Certified bond orders and spin correlations of the complete graph on 5 sites in the Hubbard model

The five sites have one orbital each, and the 10 bonds are 1–2–3–4–5, 1–3, 1–4, 1–5, 2–4, 2–5 and 3–5. The Hamiltonian is H = −t Σ hᵢⱼ + U Σ nᵢ↑nᵢ↓, where hᵢⱼ = Σσ (c†ᵢσ cⱼσ + h.c.) hops along a bond. Here t = 1 and U = 8, so energies are in units of t.

Consider the lowest state of this finite lattice model with five electrons and total spin S = Sᶻ = 1/2, or the equal mixture if there are several. We bound its expectation values of three local operators X, such as h₁₂, n₁↑n₁↓ and S₁·S₂. A bond's order is ⟨hᵢⱼ⟩/2.

Bounds are rounded outwards (lower ones down, upper ones up, after a tiny safety margin that can shift even round values). Ratios and percentages come from the printed numbers.

The one-electron levels are −4 and 1 (four times), so five free electrons leave an open shell, with three in the four orbitals at 1. A numerical eigenvector of spin 1/2 over 100 determinants shows that the lowest doublet has ⟨H⟩ ≤ −1.7560, against −1.4363 for the best determinant found, a correlation energy of 0.3197. So that doublet's ⟨X⟩ lies between the least and greatest values over all moments that obey its ceiling on ⟨H⟩, make ⟨A†B⟩ a positive semidefinite matrix, and have ⟨A†Z⟩ = 0 for Z = Σnᵢ − 5 and the total Sᶻ − 1/2 and S⁺. They are also invariant under the 120 permutations of the sites that preserve H. A and B run over 1, cᵢσ, nᵢ, nᵢ↑nᵢ↓, cᵢ↑cᵢ↓ and the spins Sᵢ and the families below, together with adjoints, spin-rotated images and i ↔ j.

level | added | moments | ⟨H⟩ ≥ | room under the ceiling | room/correlation energy | seconds for all X
1 | nᵢ↓cᵢ↑ on the 5 sites | 17 | −2.8949 | 1.1389 | 356% | 0.2
2 | Sᶻᵢcⱼ↑ + S⁻ᵢcⱼ↓ on the 10 bonds; nᵢcⱼ↑ on the 10 bonds | 38 | −1.7888 | 0.0328 | 10% | 0.7
3 | c†ᵢσ cⱼσ′ and cᵢσ cⱼσ′ on the 10 bonds; Sᵢ×Sⱼ on the 10 bonds; Sᶻᵢ(nⱼ↓ − ½)cⱼ↑ + S⁻ᵢ(nⱼ↑ − ½)cⱼ↓ on the 10 bonds | 59 | −1.7612 | 0.0052 | 1.6% | 1.7
4 | stationarity conditions, ⟨[H, A†B]⟩ = 0, true of any eigenstate, for A and B of the form cᵢ↑ or nᵢ↓cᵢ↑ | 59 | −1.7597 | 0.0037 | 1.2% | 1.9

Each end of each interval on ⟨X⟩ has its own verified certificate.

X | level 1 | level 2 | level 3 | level 4 | symmetry-averaged trial state
h₁₂ | [0.20, 0.51] | [0.282, 0.353] | [0.2998, 0.3279] | [0.3101, 0.3141] | 0.3128
n₁↑n₁↓ | [0.006, 0.082] | [0.026, 0.045] | [0.0310, 0.0381] | [0.0336, 0.0347] | 0.0343
S₁·S₂ | [−0.148, −0.119] | [−0.141, −0.133] | [−0.1384, −0.1357] | [−0.1374, −0.1370] | −0.1371

A worse trial state raises the ceiling. At level 3 the interval for h₁₂ then grows like this:

ceiling raised by | room | interval | width/√room
0 | 0.0052 | [0.2998, 0.3279] | 0.39
0.005 | 0.0102 | [0.2939, 0.3334] | 0.39
0.02 | 0.0252 | [0.2820, 0.3441] | 0.39
0.08 | 0.0852 | [0.2537, 0.3676] | 0.39

From the first row to the third, the width goes as the room to the power 0.50, near the ½ expected if the least energy at fixed ⟨X⟩ is quadratic in ⟨X⟩.